Orientation of ¹²C³²S in 150 kV/cm and 800 GW/cm²

Treat ¹²C³²S as a rigid linear rotor with B = 24.3 GHz. A static field of 150 kV/cm acts on its dipole of 1.97 D, and a nonresonant laser of 800 GW/cm², polarized along that field, acts on its polarizability anisotropy of 2.1 Å³ (B3LYP/def2-TZVPPD). The coupling is 0.5034 GHz per D·kV/cm and 0.3163 GHz per Å³·GW/cm². In units of B, rounded, with constants dropped and nuclear spin ignored,

H = J² − 6.12 cos θ − 21.9 cos²θ,

where θ is the angle between axis and field. The angular momentum J has projection M = 2 on the field. Bound the lowest energy E in this sector, and its ⟨cos θ⟩. All claims are about this model, not about experiment.

Bounds, including derived ones and the tabulated min U and max U, are rounded outwards (lower ones down, upper ones up). Slacks come from the printed numbers.

Put c = cos θ and write the state's θ dependence as (1 − c²)f(c). Then H takes f to −(1 − c²)f″ + 6cf′ + (6 − 6.12c − 21.9c²)f. Dropping the derivatives gives E ≥ −22.02, from c = 1. The field-free state f = 1 has ⟨c⟩ = 0 and ⟨c²⟩ = 1/7, so E ≤ 2.872.

For f = exp(∫W dc) the local energy is

U = 6 − 6.12c − 21.9c² + 6cW − (1 − c²)(W′ + W²),

and Barta's inequalities put E between its least and greatest values on [−1, 1]. The least is concave in W, so finding a good polynomial W is a convex problem.

W = 1 gives U = 5 − 0.12c − 20.9c², with minima −15.8 at c = −1 and −16.0 at c = 1.

W = 1.34 + 2.6c gives U ≈ 1.604 − 5.048c − 8.664c² + 6.968c³ + 6.76c⁴, with minima −2.22 at c = −1 and −2.22 at c = 0.65.

W = 1.983 + 2.53c − 1.07c² gives U ≈ −0.4623 − 2.116c − 2.415c² + 6.8882c³ + 1.0124c⁴ − 5.4142c⁵ + 1.1449c⁶, with minima −1.355 at c = −0.79, −1.359 at c = 0.55 and −1.362 at c = 1.

In the table, Ritz's upper bound uses a polynomial f of one degree more than W. Degree 25 gives E ≤ −1.21267994, which is 4.08 below the field-free state's energy. Slack is the distance from min U up to that bound, relative to 4.08. The moments are those of the dual optimum, an uncertified distribution on the lowest points of U.

degree of W | min U | slack | max U | Ritz | ⟨c⟩ | ⟨c²⟩ | time
0 | −17 | 387% | 5.1 | 1.3 | 0.000 | 1.000 | 30 ms
1 | −2.3 | 27% | 2.3 | −0.43 | 0.556 | 0.451 | 50 ms
2 | −1.37 | 3.9% | 0.0 | −1.01 | 0.578 | 0.417 | 70 ms
3 | −1.226 | 0.33% | 6.7 | −1.182 | 0.580 | 0.409 | 100 ms
5 | −1.2184 | 0.14% | 4.7 | −1.21237 | 0.582 | 0.409 | 100 ms
7 | −1.2139 | 0.030% | −0.69 | −1.2126788 | 0.583 | 0.408 | 200 ms
10 | −1.212737 | 0.0014% | −0.45 | −1.21267994 | 0.584 | 0.408 | 500 ms

The state of degree 25 has ⟨c⟩ = 0.584 and ⟨c²⟩ = 0.408. Altogether −1.212737 ≤ E ≤ −1.21267994, or about −29.47 GHz for ¹²C³²S. Barta's lower bound is closer than Ritz's upper one at degree 2 and 3. The constant W = 6.12/6 would make U flat, and the bound exact, if the cos²θ coupling were W² ≈ 1.04 in place of 21.9.

E is concave in the coupling x = 6.12 of cos θ, with slope −⟨cos θ⟩. Lower bounds on either side (each from its own W), with the Ritz bound at x (rounded up), therefore enclose the slope. W of degree 0 gives E ≥ −17 at x = −23.88 and E ≥ −22 at 36.12, so (−17 + 1)/30 ≤ ⟨cos θ⟩ ≤ (−1 + 22)/30, or −0.6 ≤ ⟨cos θ⟩ ≤ 0.7. W of degree 1 gives E ≥ −1.1 at x = −3.88 and E ≥ −8.2 at 16.12, so (−1.1 + 1.2)/10 ≤ ⟨cos θ⟩ ≤ (−1.2 + 8.2)/10, or 0.01 ≤ ⟨cos θ⟩ ≤ 0.70. W of degree 10 gives E ≥ −1.15441 at x = 6.02 and E ≥ −1.27125 at 6.22, so (−1.15441 + 1.21267)/0.1 ≤ ⟨cos θ⟩ ≤ (−1.21267 + 1.27125)/0.1, or 0.5826 ≤ ⟨cos θ⟩ ≤ 0.5858. The mean dipole of ¹²C³²S along the field is between 1.1477 and 1.1541 D.

Gaps and ratios use the printed bounds unless stated. Intermediate decimals and uncertified values are each rounded from full precision. The final lower bound is the table's at degree 10.